Ising model on the Shastry–Sutherland lattice, with J₁, J₂, J₃, J₆, J₇ and J₈

The infinite Shastry–Sutherland lattice has sites (1,−2), (−2,−1), (2,1), (−1,2), repeated with periods (6,0) and (0,6), with metric R² = x² + y². Each site has a spin σ = ±1, and H = Σ J σᵢσⱼ, counting each pair once, with couplings labelled by symmetry class.

class | R² | example | pairs per site
1 | 8 | (4,−1) to (2,1) | 1/2
2 | 10 | (2,1) to (−1,2) | 2
3 | 20 | (−2,−1) to (2,1) | 1
6 | 36 | (−4,1) to (2,1) | 2
7 | 58 | (−5,−2) to (2,1) | 2
8 | 68 | (4,−1) to (−4,1) | 1

Bound the ground-state energy per site, E₀, for (J₁, J₂, J₃, J₆, J₇, J₈) = (−6, 4, −4, 1, −3, 1), (10, 2, 7, 2, 1, −1), (5, 5, 2, 1, 1, 1) and (10, −6, 3, 3, 2, 2).

With spatial averages C = ⟨σᵢσⱼ⟩, the energy per site is E = (1/2)J₁C₁ + 2J₂C₂ + J₃C₃ + 2J₆C₆ + 2J₇C₇ + J₈C₈. An inequality that holds in every state of a small cluster can be averaged over all the cluster's symmetry images. That makes it a linear constraint on these moments in any configuration, periodic or not. Below, a, b, c, … are the values on a cluster's sites, in order, and brackets give the classes of their pairs. Each step adds a constraint that the last optimum violates, and minimizes E again. The steps were picked from a wider search, with the final certificate known.

For (−6, 4, −4, 1, −3, 1), E = −3C₁ + 8C₂ − 4C₃ + 2C₆ − 6C₇ + C₈. Term by term, E ≥ −24 at the moments (C₁, C₂, C₃, C₆, C₇, C₈) = (1, −1, 1, −1, 1, −1).
On the triangle a (−2,−1), b (2,1), c (5,2) [bc in class 2; ab in 3; ac in 7], ⟨(b+c−a)²⟩ = 3 + 2C₂ − 2C₃ − 2C₇ ≥ 1, as the sum is odd, so L₁ = 1 + C₂ − C₃ − C₇ ≥ 0. It was −2 at the last optimum; now linear programming gives E ≥ −16 at (1, −1, −1, −1, 1, −1).
On the triangle a (1,−2), b (2,1), c (1,4) [ab, bc in 2; ac in 6], (a+b+c)² ≥ 1 gives L₂ = 1 + 2C₂ + C₆ ≥ 0. It was −2; now E ≥ −12 at (1, −1, −1, 1, 1, −1).
On (4,−1), (−4,1), (2,1) [ac in 1; bc in 6; ab in 8], (a+b−c)² ≥ 1 gives L₃ = 1 − C₁ − C₆ + C₈ ≥ 0. It was −2, but (1, 0, 0, −1, 1, −1) still reaches −12.
On (1,−2), (8,1), (1,4) [ac in 6; ab, bc in 7], (a−b+c)² ≥ 1 gives L₄ = 1 + C₆ − 2C₇ ≥ 0. It was −2; now E ≥ −10 at (1, −1, −1, 1, 1, 1).
The certificate is E + 10 = 4L₁ + 2L₂ + L₃ + L₄ + 2(1 − C₁), in which no term is negative. From above, a search of periodic cells suggests σ = −1 only where x − y ≡ 1, 5, 7, 11, 15, 21 mod 24 (16-site cell). Per cell 0 of 8, 24 of 32, 8 of 16, 16 of 32, 8 of 32 and 8 of 16 pairs are antiparallel, and the moments are (1, −1/2, 0, 0, 1/2, 0), so E₀ = −10.
Relative to the ordering energy (a uniformly random configuration’s energy minus this one’s), 10, the gap went 140%, 60%, 20%, 20%, 0, and dropping one constraint reopens it to 80% (L₁), 40% (L₂), 20% (L₃) or 20% (L₄). The simpler choice of σ = −1 only at (4,−1), (2,1), (8,1), (−7,2), (−1,2), (1,4), with periods (6,6), (−6,12) (12-site cell) has moments (1/3, −1/3, 0, −1/3, 1/3, −2/3), so the certificate's nonzero terms are L₁ = 1/3, L₃ = 1/3 and 1 − C₁ = 2/3, and it lies 4·(1/3) + 1/3 + 2·(2/3) = 3 above the lower bound.

For (10, 2, 7, 2, 1, −1), E = 5C₁ + 4C₂ + 7C₃ + 4C₆ + 2C₇ − C₈. With L₁ to L₄, E ≥ −19 at (−1, 0, −1, −1, −1, 1).
On (1,−2), (−1,2), (1,4) [bc in 1; ab in 3; ac in 6], (a+b+c)² ≥ 1 gives L₅ = 1 + C₁ + C₃ + C₆ ≥ 0. It was −2; now E ≥ −15 at (−1, −1, −1, 1, −1, 1).
On the sites of L₁, (a+b+c)² ≥ 1 gives L₆ = 1 + C₂ + C₃ + C₇ ≥ 0. It was −2; now E ≥ −11 at (−1, −1, −1, 1, 1, 1).
On (1,−2), (2,1), (−1,2) [ab, bc in 2; ac in 3], (a+b+c)² ≥ 1 gives L₇ = 1 + 2C₂ + C₃ ≥ 0. It was −2; now E ≥ −9 at (−1, −1/2, 0, 0, −1/2, 1).
On the sites of L₃, (a−b+c)² ≥ 1 gives L₈ = 1 + C₁ − C₆ − C₈ ≥ 0. It was −1; now E ≥ −25/3 at (−1/3, −1/3, −1/3, −1/3, −1/3, 1).
On a (1,−2), b (−2,−1), c (4,−1), d (−4,1), e (2,1), f (−1,2) [bd, ce in 1; ab, ac, ae, bf, df, ef in 2; af, be in 3; ad, cf in a further class 5, with R² = 34; bc, de in 6; cd in 8], ⟨(a+b−c+2d+e+2f)²⟩ = 12 + 2C₁ + 18C₂ + 6C₃ + 2C₆ − 4C₈, so L₉ = 6 + C₁ + 9C₂ + 3C₃ + C₆ − 2C₈ ≥ 0. It was −2/3; now E ≥ −41/5 at (−1/5, −1/5, −3/5, −1/5, −1/5, 1).
On a (1,−2), b (−2,−1), c (4,−1), d (−4,1), e (2,1), f (−1,2), g (1,4) [bd, ce, fg in 1; ab, ac, ae, bf, df, ef, eg in 2; af, be in 3; ad, bg, cf, cg, dg in 5; ag, bc, de in 6; cd in 8], ⟨(2a+b+c−d+2e+f+g)²⟩ = 13 + 4C₁ + 24C₂ + 8C₃ + 2C₆ − 2C₈ ≥ 1, so L₁₀ = 6 + 2C₁ + 12C₂ + 4C₃ + C₆ − C₈ ≥ 0. It was −2/5; now E ≥ −57/7 at (−1/7, −1/7, −5/7, −1/7, −1/7, 1).
On a (1,−2), b (−2,−1), c (4,−1), d (−4,1), e (2,1), f (−1,2), add these lines, whose means follow the arrows:
  bd + ce → 2C₁
  2(ab + ac + ae + bf + df + ef) → 12C₂
  2(af + be) → 4C₃
  bc + de → 2C₆
  −2cd → −2C₈
Over 2⁶ states the least sum is −6, so L₁₁ = 3 + C₁ + 6C₂ + 2C₃ + C₆ − C₈ ≥ 0. It was −4/7; now E ≥ −8 at (0, 0, −1, 0, 0, 1).
The certificate is E + 8 = (25/6)L₅ + 2L₆ + (1/2)L₈ + (1/3)L₁₁ + (1/6)(1 + C₃) + (1/6)(1 − C₈). Take σ = −1 only at (4,−7), (−4,−5), (2,−5), (−1,−4), (1,−2), (7,−2), (−8,−1), (10,−1), (2,1), (8,1), (−7,2), (11,2), (−5,4), (1,4), (−2,5), (5,8), with periods (12,12), (12,−12) (32-site cell). Per cell 8 of 16, 32 of 64, 32 of 32, 32 of 64, 32 of 64 and 0 of 32 pairs are antiparallel, which matches the optimum, so E₀ = −8.
Relative to the ordering energy, 8, the gap went 138%, 88%, 38%, 13%, 4.2%, 2.5%, 1.8%, 0, and dropping one constraint reopens it to 104% (L₅), 25% (L₆), 13% (L₈) or 1.8% (L₁₁). For general couplings the multipliers are (3J₁ − 4J₂ + 12J₆ + 4J₇)/12 on L₅, 2J₇ on L₆, (J₁ − 4J₆)/4 on L₈, (J₂ − J₇)/3 on L₁₁, (12J₃ − 3J₁ − 4J₂ − 12J₆ − 20J₇)/12 on (1 + C₃) and (12J₆ + 4J₇ − 3J₁ − 4J₂ − 12J₈)/12 on (1 − C₈). Varying J₈ alone, the proof holds for J₈ ≤ −5/6.

For (5, 5, 2, 1, 1, 1), E = (5/2)C₁ + 10C₂ + 2C₃ + 2C₆ + 2C₇ + C₈. With L₁ to L₁₁, E ≥ −103/10 at (−1, −4/5, 1, 3/5, −1, −1).
On (2,1), (−1,2), (1,4) [bc in 1; ab, ac in 2], (a+b+c)² ≥ 1 gives L₁₂ = 1 + C₁ + 2C₂ ≥ 0. It was −8/5; now E ≥ −73/10 at (−3/5, −1/5, 1/5, −3/5, −1, −1).
On the sites of L₃, (a+b+c)² ≥ 1 gives L₁₃ = 1 + C₁ + C₆ + C₈ ≥ 0. It was −6/5; now E ≥ −7 at (0, −1/2, 0, 0, −1/2, −1).
On a (1,4), b (2,7), c (4,−1), d (−4,1), e (−7,2) [ab, de in 2; bc, cd, ea in 8], one of a ≠ b, b ≠ c, c ≠ d, d ≠ e, e ≠ a must fail. Their failure rates obey 2(1 + C₂)/2 + 3(1 + C₈)/2 ≥ 1, or L₁₄ = 3 + 2C₂ + 3C₈ ≥ 0. It was −1; now E ≥ −95/14 at (−1/7, −3/7, −1/7, −1/7, −3/7, −5/7).
On a (1,−2), b (4,−1), c (2,1), d (8,1), e (1,4) [bc in 1; ab, ac, ce in 2; bd in 3; be in 5; ae, cd in 6; ad, de in 7], ⟨(a+b+c+d+e)²⟩ = 5 + 2C₁ + 6C₂ + 2C₃ + 4C₆ + 4C₇ + 2C₅ ≥ 1, so 2 + C₁ + 3C₂ + C₃ + 2C₆ + 2C₇ + C₅ ≥ 0. On a (−1,−4), b (4,−1), c (−4,1), d (2,1), e (1,4) [bd in 1; de in 2; ab, ac, ad, be, ce in 5; cd in 6; ae, bc in 8], ⟨(a−b−c+d+e)²⟩ = 5 − 2C₁ + 2C₂ − 2C₆ + 4C₈ − 6C₅ ≥ 1, so 2 − C₁ + C₂ − C₆ + 2C₈ − 3C₅ ≥ 0. Adding these two with weights 3 and 1 cancels C₅ and leaves L₁₅ = 8 + 2C₁ + 10C₂ + 3C₃ + 5C₆ + 6C₇ + 2C₈ ≥ 0. It was −12/7; now E ≥ −187/30 at (1/5, −3/5, 1/5, 1/5, −7/15, −3/5).
On a (1,−2), b (4,−1), c (−4,1), d (2,1), e (−1,2) [bd in 1; ab, ad, ce, de in 2; ae in 3; ac, be in 5; cd in 6; bc in 8], ⟨(a+b+c+d+e)²⟩ = 5 + 2C₁ + 8C₂ + 2C₃ + 2C₆ + 2C₈ + 4C₅ ≥ 1, so 2 + C₁ + 4C₂ + C₃ + C₆ + C₈ + 2C₅ ≥ 0. On a (−1,−4), b (4,−1), c (−4,1), d (2,1), e (1,4) [bd in 1; de in 2; ab, ac, ad, be, ce in 5; cd in 6; ae, bc in 8], ⟨(a−b−c+d+e)²⟩ = 5 − 2C₁ + 2C₂ − 2C₆ + 4C₈ − 6C₅ ≥ 1, so 2 − C₁ + C₂ − C₆ + 2C₈ − 3C₅ ≥ 0. Adding these two with weights 3 and 2 cancels C₅ and leaves L₁₆ = 10 + C₁ + 14C₂ + 3C₃ + C₆ + 7C₈ ≥ 0. It was −8/5; now E ≥ −37/6 at (1/3, −2/3, 1/3, 1/3, −2/3, −1/3).
The certificate is E + 37/6 = (1/3)L₂ + (1/24)L₃ + (7/8)L₇ + (11/6)L₁₂ + (1/3)L₁₅ + (1/24)L₁₆. Take σ = −1 only where x − y ≡ 1, 3, 9, 15, 17, 23, 25, 29, 31 mod 36 (24-site cell). Per cell 4 of 12, 40 of 48, 8 of 24, 16 of 48, 40 of 48 and 16 of 24 pairs are antiparallel, which matches the optimum, so E₀ = −37/6.
Relative to the ordering energy, 37/6, the gap went 67%, 18%, 14%, 10%, 1.1%, 0, and dropping one constraint reopens it to 3.5% (L₂), 1.5% (L₇), 32% (L₁₂), 10% (L₁₅) or 1.1% (L₁₆). Dropping just L₃ costs nothing. As C₁ = 1/3 − (2/3)L₂ − (7/12)L₃ − (1/4)L₇ + (1/3)L₁₂ + (1/12)L₁₆, any configuration within ε of E₀ has 1/3 − 14ε ≤ C₁ ≤ 1/3 + 2ε.

For (10, −6, 3, 3, 2, 2), E = 5C₁ − 12C₂ + 3C₃ + 6C₆ + 4C₇ + 2C₈. With L₁ to L₁₆, E ≥ −22 at (−1, 1, 1, −1, −1, 1).
On the sites of L₂, (a−b+c)² ≥ 1 gives L₁₇ = 1 − 2C₂ + C₆ ≥ 0. It was −2; now E ≥ −20 at (−1, 1, −1, 1, −1, −1).
On the sites of L₁₂, (b+c−a)² ≥ 1 gives L₁₈ = 1 + C₁ − 2C₂ ≥ 0. It was −2; now E ≥ −27/2 at (0, 1/2, −1/2, 0, −1, −1).
On the sites of L₄, (a+b+c)² ≥ 1 gives L₁₉ = 1 + C₆ + 2C₇ ≥ 0. It was −1; now E ≥ −13 at (0, 1/2, −1, 0, −1/2, −1).
On the sites of L₇, (a−b+c)² ≥ 1 gives L₂₀ = 1 − 2C₂ + C₃ ≥ 0. It was −1; now E ≥ −32/3 at (−1/3, 1/3, −1/3, −1/3, −1/3, −1/3).
On a (1,−2), b (−2,−1), c (−4,1), d (2,1), e (−1,2), f (1,4), add:
  2ef + bc → 3C₁
  −2(ab + ad + be + de + df) → −10C₂
  2(ae + bd) → 4C₃
  2af → 2C₆
  cf − bf → 0, in class 5
Over 2⁶ states the least sum is −5, so L₂₁ = 5 + 3C₁ − 10C₂ + 4C₃ + 2C₆ ≥ 0. It was −4/3; now E ≥ −10 at (0, 1/2, 0, 0, −1/2, −1).
On a (1,−2), b (−2,−1), c (4,−1), d (−4,1), e (2,1), f (−1,2), g (5,2), k (1,4), l (−2,5), add:
  4(bd + ce) → 8C₁
  kl − (ac + ae) − 3(bf + ef + fl) − 4(cg + eg) − 6df → −24C₂
  4dl → 4C₃
  4bl + 3de + bc → 8C₆
  4gl + 3bg + al → 8C₇
  4cd → 4C₈
  ag − el → 0, in a further class 4, with R² = 32
  bk + ck + dk − 3cf → 0, in class 5
Over 2⁹ states the least sum is −16, so L₂₂ = 4 + 2C₁ − 6C₂ + C₃ + 2C₆ + 2C₇ + C₈ ≥ 0. It was −1; now E ≥ −19/2 at (−1/2, 1/4, 0, −1/2, −1/4, 0).
On a (−1,−4), b (1,−2), c (2,1), d (−1,2), e (1,4) [ab, de in 1; bc, cd, ce in 2; bd in 3; ac in 5; ad, be in 6; ae in 8], ⟨(a+b−c+d+e)²⟩ = 5 + 4C₁ − 6C₂ + 2C₃ + 4C₆ + 2C₈ − 2C₅ ≥ 1, so 2 + 2C₁ − 3C₂ + C₃ + 2C₆ + C₈ − C₅ ≥ 0. On a (−2,−1), b (4,−1), c (−4,1), d (2,1), e (1,4) [ac, bd in 1; de in 2; ad in 3; ae, be, ce in 5; ab, cd in 6; bc in 8], ⟨(a+b+c+d+e)²⟩ = 5 + 4C₁ + 2C₂ + 2C₃ + 4C₆ + 2C₈ + 6C₅ ≥ 1, so 2 + 2C₁ + C₂ + C₃ + 2C₆ + C₈ + 3C₅ ≥ 0. Adding these two with weights 3 and 1 cancels C₅ and leaves 8 + 8C₁ − 8C₂ + 4C₃ + 8C₆ + 4C₈ ≥ 0, or L₂₃ = 2 + 2C₁ − 2C₂ + C₃ + 2C₆ + C₈ ≥ 0. It was −1/2; now E ≥ −9 at (−1/3, 1/3, 0, −1/3, −1/3, 0).
The certificate is E + 9 = (1/2)L₁₇ + (1/4)L₁₈ + L₁₉ + (1/4)L₂₁ + L₂₂ + L₂₃. Take σ = −1 only where 3x − y ≡ 1, 5, 11, 17, 25, 31 mod 36 (24-site cell). Per cell 8 of 12, 16 of 48, 12 of 24, 32 of 48, 32 of 48 and 12 of 24 pairs are antiparallel, which matches the optimum, so E₀ = −9.
Relative to the ordering energy, 9, the gap went 144%, 122%, 50%, 44%, 19%, 11%, 5.6%, 0, and dropping one constraint reopens it to 5.6% (L₁₇), 1.2% (L₁₈), 11% (L₁₉), 3.7% (L₂₁), 11% (L₂₂) or 5.6% (L₂₃). For general couplings the multipliers are (8J₆ − J₁ − 2J₂ − 3J₃ − 4J₇ − 3J₈)/6 on L₁₇, (2J₁ − 3J₃ − 5J₈)/4 on L₁₈, (J₁ + 2J₂ + 4J₆ + 4J₇ − 6J₈)/6 on L₁₉, (J₃ − J₈)/4 on L₂₁, (2J₇ + 6J₈ − J₁ − 2J₂ − 4J₆)/6 on L₂₂ and (J₁ + 2J₂ + 4J₆ − 2J₇)/6 on L₂₃. Varying J₂ alone, the proof holds for −9 ≤ J₂ ≤ −9/2. Below −9 the structure is beaten by σ = −1 only where y ≡ 1, 2, 4, 5 mod 12 (8-site cell), with moments (0, 1/2, 0, 0, −1/2, 0).

The searches whose results were kept took 0.6 s.